Stretching zero-point energy of 1,1-dibromo-1,2-dichloroethane

Consider the 7 bonds of 1,1-dibromo-1,2-dichloroethane (SMILES ClCC(Cl)(Br)Br), with the dihedral Cl–C–C–Cl near 180°, leaving out all other motion: 1 and 2 are C–Br (1.964 Å, a = 1.62 Å⁻¹); 3 is C–C (1.531 Å, a = 1.79 Å⁻¹); 4 is C–Cl (1.786 Å, a = 1.67 Å⁻¹); 5 is C–Cl (1.796 Å, a = 1.74 Å⁻¹); 6 and 7 are C–H (1.098 Å, a = 1.94 Å⁻¹). With Δrᵢ a bond's extension and aᵢ its Morse parameter, let xᵢ = aᵢΔrᵢ ∈ ℝ, pᵢ = −i∂/∂xᵢ and yᵢ = 1 − exp(−xᵢ). Wilson's kinetic matrix and B3LYP/def2-SVP force constants, rounded and without couplings under 0.4%, give symmetric matrices g and f. In cm⁻¹, H = p·gp + y·fy, with

p·gp = 4.25(p₁² + p₂²) + 9p₃² + 5.26p₄² + 5.71p₅² + 68.2(p₆² + p₇²) − 2.5(p₁p₂ + p₃p₅) − 2.9(p₁p₃ + p₂p₃) − 2.6(p₁p₅ + p₂p₅) − 3.5(p₃p₄ + p₆p₇) − 3.1(p₃p₆ + p₃p₇) − 2.8(p₄p₆ + p₄p₇),
y·fy = 23000(y₁² + y₂²) + 33300y₃² + 30800y₄² + 24100y₅² + 36100(y₆² + y₇²) + 6400y₁y₂ + 4100(y₁y₃ + y₂y₃) + 400(y₁y₄ + y₂y₄) + 6700(y₁y₅ + y₂y₅) + 4800y₃y₄ + 4000y₃y₅ + 710(y₃y₆ + y₃y₇) + 510y₄y₅ + 1000(y₄y₆ + y₄y₇).

Bound its lowest eigenvalue E. All claims are about this model, not about experiment.

Bounds, including any figure marked "at least", are rounded outwards (lower ones down, upper ones up); within lower bounds, ε and d·η/2 are rounded up. The percentages below come from the printed numbers.

Uncoupled, each bond would be a Morse oscillator with energy √(gᵢᵢfᵢᵢ) − gᵢᵢ/4, in all 2·311.587 + 545.199 + 401.187 + 369.532 + 2·1552.033 = 5043.158. Since |2gᵢⱼpᵢpⱼ| ≤ ε(gᵢᵢpᵢ² + gⱼⱼpⱼ²) for ε = |gᵢⱼ|/√(gᵢᵢgⱼⱼ), and likewise for f, paying for the cross terms leaves the shares (0.206, 0.206, −0.026, 0.597, 0.297, 0.837, 0.837) of the gᵢᵢ and (0.634, 0.634, 0.682, 0.869, 0.633, 0.974, 0.974) of the fᵢᵢ. With a share that is negative, this way of separating the bonds gives no useful bound.

Completing a square with any vector field F(x) gives p·gp ≥ div F − F·g⁻¹F. Take F = N(y − η) for a matrix N with diagonal d, so that div F = Σdᵢ(1 − yᵢ), and put η = f⁻¹d/2. What remains is a quadratic form, and

E ≥ tr N − d·η/2 whenever f − Nᵀg⁻¹N ⪰ 0.

For N = diag(148.1, 148.1, 265.5, 273.3, 205.5, 1469.7, 1469.7) that matrix has the pivots 14400, 14300, 19100, 13900, 10700, 2610, 9.49, and E ≥ 3979.9 − 31.33. The choice N = √(gf) makes the matrix vanish. Its trace is half the sum of the harmonic frequencies 394.9, 660.0, 739.9, 768.9, 1108.0, 3097.4, 3178.2, which before their rounding is at least 4973.64. It has d = (284.18, 284.18, 526.91, 392.16, 349.51, 1568.35, 1568.35) and η = (0.00419, 0.00419, 0.00624, 0.00508, 0.00551, 0.0216, 0.0216), whose unrounded values give d·η/2 ≤ 38.66.

From above, take the product of exp(−bᵢ(1 − mᵢ)xᵢ + bᵢyᵢ), with b = (73.56, 73.56, 60.83, 76.52, 64.97, 23.01, 23.01) and means ⟨y⟩ = m = (0.00468, 0.00468, 0.00646, 0.00522, 0.0058, 0.0216, 0.0216). Its energy is 2503.13 (kinetic) + 2502.75 (variances) + 39.25 (m·fm). Ritz's method multiplies it by polynomials in y. Each distance below is to the best opposite bound, 4934.98 or 4935.51, relative to the anharmonic correction 38.66.

method | bound | distance | time
N diagonal | ≥ 3948.57 | 2550% | 50 ms
N on bonds that meet (31 entries) | ≥ 4919.4 | 42% | 60 ms
N full (49 entries) | ≥ 4934.98 | 1.4% | 30 ms
degree 0 (1 function) | ≤ 5045.2 | 285% | 60 ms
degree 2 (36 functions) | ≤ 4953.6 | 48% | 70 ms
degree 4 (330 functions) | ≤ 4939.0 | 10% | 80 ms
degree 6 (1716 functions) | ≤ 4936.2 | 3.2% | 200 ms
degree 8 (6435 functions) | ≤ 4935.51 | 1.4% | 600 ms

So 4934.98 ≤ E ≤ 4935.51 for 1,1-dibromo-1,2-dichloroethane, and the uncoupled value is too high by at least 100.

Forcing some entries of N to zero, and maximizing its trace again, shows what the 5 kinds of pair with the largest |NᵢⱼNⱼᵢ| are worth; the loss is the fall in the lower bound. Couplings are relative to the geometric mean of the diagonal, and the correlation of the y's is the Ritz state's.

pairs | bonds | in g | in f | correlation | loss
(1,2) | C–Br, C–Br | −0.294 | 0.139 | −0.236 | 79
(3,4) | C–C, C–Cl | −0.254 | 0.075 | −0.169 | 79
(1,3) (2,3) | C–Br, C–C | −0.234 | 0.074 | −0.153 | 130
(1,5) (2,5) | C–Br, C–Cl | −0.264 | 0.142 | −0.211 | 110
(3,5) | C–C, C–Cl | −0.174 | 0.071 | −0.119 | 59

For other masses, recalculate the full N, and the Ritz value at degree 8 with b and m adapted to the new g. A deuteron on bond 6 makes g₆₆ = 36.75 and 4523.42 ≤ E ≤ 4523.96.

Gaps and ratios use the printed bounds unless stated. Intermediate decimals and uncertified values are each rounded from full precision. The final lower bound is that of the full N, kept to eight decimals.